Order of two Bloch levels at Γ in a simple cubic lattice with space group Pm3̄m

A particle in the infinite continuum has H = −∇² + V, with

V = 0.1 C₁ + 0.05 C₂ − 0.2 C₃
C₁ = cos x + cos y + cos z
C₂ = cos(x + y) + cos(x − y) + cyclic
C₃ = cos x cos y cos z

Lengths are in units of a/2π and energies of (2πħ/a)²/2m, for a cube of side a. Reciprocal vectors G = (h, j, l) have integer entries, and |G|² = h² + j² + l².

At Bloch vector k = (0, 0, 0), sector A is even under (x, y, z) → (−x, y, z) and (x, y, −z), and odd under (−y, −x, z). Sector B is even under (x, y, −z) and (x, z, y), and odd under (−x, y, z). Bound their lowest levels, E_A and E_B, and Δ = E_B − E_A. “+ cyclic” adds the two images, under x → y → z → x, of all the terms before it in its sum.

Bounds are rounded outwards (lower ones down, upper ones up). Percentages, and bounds on Δ for this V, come from the printed numbers.

Term by term V ≥ −(0.1×3 + 0.05×6 + 0.2×1) = −0.8, and subdividing the cell proves V ≥ v = −0.401.

Sector A has symmetrized waves of kinetic energy 1, 2, 4, …, of which nine are needed.

function | kinetic energy t | mean square
f₁ = cos x − cos y | 1 | 1
f₂ = cos x cos z − cos y cos z | 2 | 1/2
f₃ = cos 2x − cos 2y | 4 | 1
f₄ = cos 2x cos y − cos x cos 2y | 5 | 1/2
f₅ = cos 2x cos z − cos 2y cos z | 5 | 1/2
f₆ = cos x cos 2z − cos y cos 2z | 5 | 1/2
f₇ = cos 2x cos y cos z − cos x cos 2y cos z | 6 | 1/4
f₈ = cos 2x cos 2z − cos 2y cos 2z | 8 | 1/2
f₉ = cos 2x cos y cos 2z − cos x cos 2y cos 2z | 9 | 1/4

C₁f₁ = f₂ + (1/2) f₃
C₂f₁ = −f₁ + f₄ + f₅
C₃f₁ = −(1/2) f₂ + (1/2) f₇
Vf₁ = −0.05 f₁ + 0.2 f₂ + 0.05 f₃ + 0.05 f₄ + 0.05 f₅ − 0.1 f₇
C₁f₂ = (1/2) f₁ + (1/2) f₅ + (1/2) f₆
C₂f₂ = −f₂ + (1/2) f₃ + f₇ + (1/2) f₈
C₃f₂ = −(1/4) f₁ + (1/4) f₄ − (1/4) f₆ + (1/4) f₉
Vf₂ = 0.1 f₁ − 0.05 f₂ + 0.025 f₃ − 0.05 f₄ + 0.05 f₅ + 0.1 f₆ + 0.05 f₇ + 0.025 f₈ − 0.05 f₉

So f₁ has energy θ = 1 − 0.05 = 0.95, and squared couplings (after normalization) w₂ = 0.2²/2 = 0.02, w₃ = 0.05² = 0.0025, w₄ = 0.05²/2 = 0.00125, w₅ = 0.05²/2 = 0.00125 and w₇ = 0.1²/4 = 0.0025. Orthogonal to f₁ and f₂, H ≥ t + v ≥ 4 − 0.401 = 3.599. So E = 0.9282 is a lower bound if the Schur complement of H − E on f₁ and f₂ is nonnegative. Each other function lowers that by at most the product of its couplings over t + v − E, which leaves [[a, b], [b, c]], with
a = 0.0218 − 0.0025/2.6708 − 0.0025/3.6708 − 0.0025/4.6708 ≥ 0.01964
c = 0.5109 − 0.000625/2.6708 − 0.0075/3.6708 − 0.000625/4.6708 − 0.0003125/6.6708 − 0.000625/7.6708 ≥ 0.50836
|b| = |0.1 − 0.00125/2.6708 + 0.00125/4.6708| ≤ 0.0998
As a > 0 and ac ≥ b², E_A ≥ 0.9282. From above, f₁ + u f₂ has energy (0.95 + 0.2 u + 0.975 u²)/(1 + 0.5 u²), and u = −0.2 gives E_A ≤ 0.9304.

Sector B starts at t = 1, 2, 3, …, of which ten are needed.

function | t | mean square
g₁ = sin x | 1 | 1/2
g₂ = sin x cos y + sin x cos z | 2 | 1/2
g₃ = sin x cos y cos z | 3 | 1/8
g₄ = sin 2x | 4 | 1/2
g₅ = sin 2x cos y + sin 2x cos z | 5 | 1/2
g₆ = sin x cos 2y + sin x cos 2z | 5 | 1/2
g₇ = sin 2x cos y cos z | 6 | 1/8
g₈ = sin x cos 2y cos z + sin x cos y cos 2z | 6 | 1/4
g₉ = sin 2x cos 2y + sin 2x cos 2z | 8 | 1/2
g₁₀ = sin 2x cos 2y cos z + sin 2x cos y cos 2z | 9 | 1/4

C₁g₁ = g₂ + (1/2) g₄
C₂g₁ = 2 g₃ + g₅
C₃g₁ = (1/2) g₇
Vg₁ = 0.1 g₂ + 0.1 g₃ + 0.05 g₄ + 0.05 g₅ − 0.1 g₇
C₁g₂ = g₁ + 2 g₃ + (1/2) g₅ + (1/2) g₆
C₂g₂ = g₂ + g₄ + 2 g₇ + g₈ + (1/2) g₉
C₃g₂ = (1/4) g₅ + (1/4) g₁₀
Vg₂ = 0.1 g₁ + 0.05 g₂ + 0.2 g₃ + 0.05 g₄ + 0.05 g₆ + 0.1 g₇ + 0.05 g₈ + 0.025 g₉ − 0.05 g₁₀

Here θ = 1, and w₂ = 0.1² = 0.01, w₃ = 0.1²/4 = 0.0025, w₄ = 0.05² = 0.0025, w₅ = 0.05² = 0.0025 and w₇ = 0.1²/4 = 0.0025. Keeping g₁ and g₂, with E = 0.9874 below 3 − 0.401:
a = 0.0126 − 0.0025/1.6116 − 0.0025/2.6116 − 0.0025/3.6116 − 0.0025/4.6116 ≥ 0.00885
c = 1.0626 − 0.01/1.6116 − 0.0025/2.6116 − 0.0025/3.6116 − 0.00375/4.6116 − 0.000625/6.6116 − 0.00125/7.6116 ≥ 1.05367
|b| = |0.1 − 0.005/1.6116 − 0.0025/2.6116 + 0.0025/4.6116| ≤ 0.09649
As a > 0 and ac ≥ b², E_B ≥ 0.9874. From above, g₁ + u g₂ has energy (1 + 0.2 u + 2.05 u²)/(1 + u²), and u = −0.094 gives E_B ≤ 0.9906.

So far 0.057 ≤ Δ ≤ 0.0624, which already puts A lower. Now let P project on a sector's n functions of least kinetic energy, listed above or not. Ritz's upper bound ignores the rest. Schur's lower bound keeps the couplings to them, but lowers V to −0.401 among them. Aronszajn's lowers W = V + 0.401 ≥ 0 to WP(PWP)⁻¹PW, and also bounds the second level, which Temple's inequality needs.

sector | n | Ritz (upper) | Schur | Aronszajn | Temple | (upper − best lower)/splitting | time
A | 1 | 0.950 | 0.918 | 0.920 | 0.912 | 51% | 4 ms
A | 3 | 0.9298 | 0.9283 | 0.9283 | 0.9242 | 2.5% | 4 ms
A | 7 | 0.9284614 | 0.9284551 | 0.9284551 | 0.9284157 | 0.011% | 5 ms
A | 17 | 0.92845543 | 0.92845536 | 0.92845536 | 0.92845463 | 0.00012% | 8 ms
B | 1 | 1.000 | 0.980 | 0.981 | 0.968 | 32% | 5 ms
B | 3 | 0.9898 | 0.9875 | 0.9876 | 0.9824 | 3.7% | 4 ms
B | 8 | 0.9878188 | 0.9878165 | 0.9878165 | 0.9878023 | 0.0039% | 5 ms
B | 19 | 0.98781671 | 0.98781664 | 0.98781664 | 0.98781597 | 0.00012% | 5 ms

Hence 0.05936121 ≤ Δ ≤ 0.05936135, and A is lower. Among all the levels at this k (uncertified), E_A is shared by bands 2 and 3 and E_B is shared by bands 4 to 6.

First-order perturbation theory gives Δ = 0.05. Second order gives 0.95 − 0.02/1 − 0.0025/3 − 0.0025/4 − 0.0025/5 ≈ 0.92804 for A, which is provably too low, by about 0.70% of |Δ|. For B it gives 1 − 0.01/1 − 0.0025/2 − 0.0025/3 − 0.0025/4 − 0.0025/5 ≈ 0.98679, which is provably too low, by about 1.7% of |Δ|.

With λV in place of V, the two unrounded second-order sums predict Δ ≈ 0.05 λ + 0.00875 λ².

λ | predicted | certified Δ
−1 | −0.0413 | [−0.0426, −0.0425]
0.25 | 0.0130 | [0.0130, 0.0131]
0.5 | 0.0272 | [0.0272, 0.0273]
1 | 0.0588 | [0.0593, 0.0594]
2 | 0.135 | [0.137, 0.138]
4 | 0.340 | [0.336, 0.337]